Building the Kantorovich potential of three electrons on 6 sites of a square lattice

A finite lattice model has three electrons, at most one per site. The sites are A (0,0), B (1,0), C (0,1), D (2,1), E (0,2), F (2,2):

  A B
  C   D
  E   F

The Coulomb pair energy 60/r is rounded to w = 60, 42, 30, 27, 21 at squared distances r² = 1, 2, 4, 5, 8. The mean occupations are ρ = A 0.4, B 0.3, C 0.7, D 0.3, E 0.9, F 0.4. A plan is a mixture of configurations (lists of occupied sites) with these means, and V is the least mean repulsion of any plan. No quantum state with these occupations has less.

The pair energies are
   B  C  D  E  F
A 60 60 27 30 21
B    42 42 27 27
C       30 60 27
D          27 60
E             30

Given any potential u on the sites, call a configuration's repulsion minus its sum of u its net energy. If c is the lowest of the 20 net energies, averaging gives V ≥ c + Σ u_i ρ_i. Start from the Hartree potential Σ_{j≠i} w_ij ρ_j, rounded: u = A 104, B 101, C 110, D 93, E 82, F 80. The lowest are ADE, BCF, with c = 84 − 104 − 93 − 82 = −195, so V ≥ −195 + 282.6 = 87.6.

If every lowest configuration has at most k electrons in a set S, but ρ(S) > k, raising u on S by δ gains δ(ρ(S) − k), until a fuller configuration ties. Each step scans many sets for an S with a large gain. It lists the configurations that are lowest, then one that ties with them soonest and its present net energy.
1. S = CE has ρ = 1.6 but gets 1 from ADE, BCF. CDE has 2 there, at 117 − 110 − 93 − 82 = −168, so δ = 27. Now u = (104, 101, 137, 93, 109, 80), c = −222, V ≥ 103.8.
2. S = ACEF has ρ = 2.4 but gets 2 from ADE, BCF, CDE. ACF has 3 there, at 108 − 104 − 137 − 80 = −213, so δ = 9. Now u = (113, 101, 146, 93, 118, 89), c = −240, V ≥ 107.4.
3. S = ABCE has ρ = 2.3 but gets 2 from ACF, ADE, BCF, CDE. BCE has 3 there, at 129 − 101 − 146 − 118 = −236, so δ = 4. Now u = (117, 105, 150, 93, 122, 89), c = −248, V ≥ 108.6.
4. S = EF has ρ = 1.3 but gets 1 from ACF, ADE, BCE, BCF, CDE. AEF has 2 there, at 81 − 117 − 122 − 89 = −247, so δ = 1. Now u = (117, 105, 150, 93, 123, 90), c = −249, V ≥ 108.9.

The lowest configurations can now be mixed into ρ, and such a plan attains the bound:
probability | configuration | repulsion | sum of u
0.3 | AEF | 30 + 21 + 30 = 81 | 330
0.3 | BCE | 42 + 27 + 60 = 129 | 378
0.3 | CDE | 30 + 60 + 27 = 117 | 366
0.1 | ACF | 60 + 21 + 27 = 108 | 357
Hence V = 0.3·81 + 0.3·129 + 0.3·117 + 0.1·108 = 108.9, which is 32.58 below the mean field, Σ_{i<j} w_ij ρ_i ρ_j = 141.48. Relative to that 32.58, the gap was 65% initially, 16% after step 1, 4.6% after step 2 and 0.92% after step 3.

Other starting points would have given:
trial potential | u, rounded | lowest | V ≥ | gap
zero | 0, 0, 0, 0, 0, 0 | AEF | 81 | 86%
the Fermi–Amaldi potential, 2/3 of Σ_{j≠i} w_ij ρ_j | 69, 67, 74, 62, 55, 54 | ADE | 87.2 | 67%
the potential of ρ less the one unit of charge nearest the site (its own first) | 68, 65, 92, 56, 76, 53 | ADE, AEF | 101.5 | 23%